Intermediate Hamiltonians for a charge screened by a Gaussian cloud

In the continuum in three dimensions, H = −½∇² + V(r) in atomic units, with V(r) = −erfc(0.05r)/r. Bound the lowest level E with ℓ = 0 and with ℓ = 1, by splitting off a solvable Coulomb Hamiltonian H₀ and projecting the rest on N functions. Errors, in brackets, are relative to the binding energy.

Bounds are rounded outwards (lower ones down, upper ones up), and the Sturmians' κ and Z in the safe direction. Errors come from the printed numbers.

Write H = H₀ + W with W > 0. By Cauchy–Schwarz, W ≥ Σ|i⟩(B⁻¹)ᵢⱼ⟨j| for any N functions, where Bᵢⱼ = ⟨i|1/W|j⟩. Bazley takes H₀'s lowest eigenstates, so the levels are bounded below by those of an N×N matrix, but capped at the first level of H₀ that is left out. Ritz's upper bound uses ⟨i|W|j⟩ in place of B⁻¹. Integrals and eigenvalues are enclosed in interval arithmetic, and errors are measured from the middle of a validated node count's interval. The tables give that matrix's lowest eigenvalue, the cap, and the resulting bounds.

For ℓ = 0, −0.443721372 < E < −0.443721371, and the next level is between −0.07048700 and −0.07048699. The base potential −1/r leaves W = 1/r − erfc(0.05r)/r. H₀'s levels begin −0.5, −1/8 and −1/18, and its first two reduced radial functions are r e^(−r) and (1 − r/2)r e^(−r/2). In the first, ⟨1/W⟩ ≈ 17.768877, whose inverse 0.056278177 replaces ⟨W⟩ ≈ 0.056278698. For N = 2, with normalized functions, B ≈ [[17.76887704, −0.04410518284], [−0.04410518284, 18.34798031]] and B⁻¹ ≈ [[0.056278512, 0.00013528323], [0.00013528323, 0.054502237]].
N | matrix's lowest | cap | lower | Ritz | lower, next level
1 | −0.443721823 | −1/8 | −0.44372183 (0.00010%) | −0.443721302 (0.000016%) | −0.1250 (77%)
2 | −0.443721537 | −1/18 | −0.44372154 (0.000038%) | −0.443721352 (4.4×10⁻⁶%) | −0.070498 (0.016%)
3 | −0.443721497 | −1/32 | −0.44372150 (0.000029%) | −0.443721358 (3.0×10⁻⁶%) | −0.0704910 (0.0057%)

Bound Coulomb states are not complete, but the Sturmians Sₙ, which are r e^(−κr) times Laguerre polynomials orthonormal in the weight 1/r, are. With a base −Z/r, they make H₀ + ½κ² diagonal, with entries κ(n + 1) − Z for n = 0, 1, …. Projecting W on Sₙ/r then proves E ≥ −½κ² if that diagonal plus B⁻¹ is positive, and no omitted entry is negative. Any Z ≥ 1 keeps W positive, and Z is taken about as large as the omitted entries allow. The Ritz column uses its own κ, at which −½κ² is its result. For N = 1, κ = 0.942055 and Z = 1.88 give the entries −0.937945 and 0.00411, and B⁻¹ ≈ 0.9379452 lifts the first to 2.0×10⁻⁷. For N = 2, κ = 0.942041874 and Z = 2.8 give the entries −1.857958126, −0.915916252 and 0.026125622. Then B ≈ [[0.537981059395, 0.0117942313778], [0.0117942313778, 0.522178928701]], and the sum [[0.00176424951, −0.0420047512], [−0.0420047512, 1.00008487]] has determinant 1.2×10⁻¹⁰.
N | κ | Z | lower | Sturmian Ritz | time
1 | 0.942055 | 1.88 | −0.443734 (0.0028%) | −0.4418 (0.43%) | 70 ms
2 | 0.942041874 | 2.8 | −0.443721447 (0.000017%) | −0.4437158 (0.0013%) | 0.2 s
From below, two Sturmians beat the best result with three bound states.

For ℓ = 1, −0.069955369 < E < −0.069955368, and the next level is between −0.007022 and −0.007021. With the base −1/r, H₀'s levels begin −1/8, −1/18 and −1/32, and its first two reduced radial functions are r²e^(−r/2) and (1 − r/6)r²e^(−r/3). In the first, ⟨1/W⟩ ≈ 18.16948, whose inverse 0.05503735 replaces ⟨W⟩ ≈ 0.0550647. For N = 2, with normalized functions, B ≈ [[18.16948, −0.3801774], [−0.3801774, 20.41706]] and B⁻¹ ≈ [[0.0550588, 0.00102523], [0.00102523, 0.0489977]].
N | matrix's lowest | cap | lower | Ritz | lower, next level
1 | −0.06996265 | −1/18 | −0.0699627 (0.010%) | −0.069935 (0.029%) | −0.0556 (692%)
2 | −0.06995778 | −1/32 | −0.0699578 (0.0035%) | −0.0699531 (0.0032%) | −0.0313 (346%)
3 | −0.06995688 | −0.02 | −0.0699569 (0.0022%) | −0.0699543 (0.0015%) | −0.0200 (185%)
4 | −0.06995658 | −1/72 | −0.0699566 (0.0018%) | −0.06995467 (0.0010%) | −0.01389 (98%)
6 | −0.069956357 | −1/128 | −0.06995636 (0.0014%) | −0.06995486 (0.00073%) | −0.00782 (11%)

With Sturmians, the entries are κ(n + 2) − Z. For N = 1, κ = 0.3771 and Z = 1.12 give the entries −0.3658 and 0.0113, and B⁻¹ ≈ 0.365880 lifts the first to 0.000080. For N = 2, κ = 0.374141 and Z = 1.49 give the entries −0.741718, −0.367577 and 0.006564. Then B ≈ [[1.31976737, 0.207903794], [0.207903794, 1.20134252]], and the sum [[0.03722703, −0.1348039], [−0.1348039, 0.4881542]] has determinant 4.4×10⁻⁷.
N | κ | Z | lower | Sturmian Ritz | time
1 | 0.3771 | 1.12 | −0.0712 (1.8%) | −0.0588 (16%) | 90 ms
2 | 0.374141 | 1.49 | −0.069991 (0.051%) | −0.06904 (1.3%) | 0.2 s
3 | 0.374049 | 1.87 | −0.06995633 (0.0014%) | −0.069893 (0.089%) | 0.4 s
4 | 0.37404674 | 2.2 | −0.06995549 (0.00017%) | −0.0699521 (0.0047%) | 0.6 s
From below, three Sturmians beat the best result with six bound states.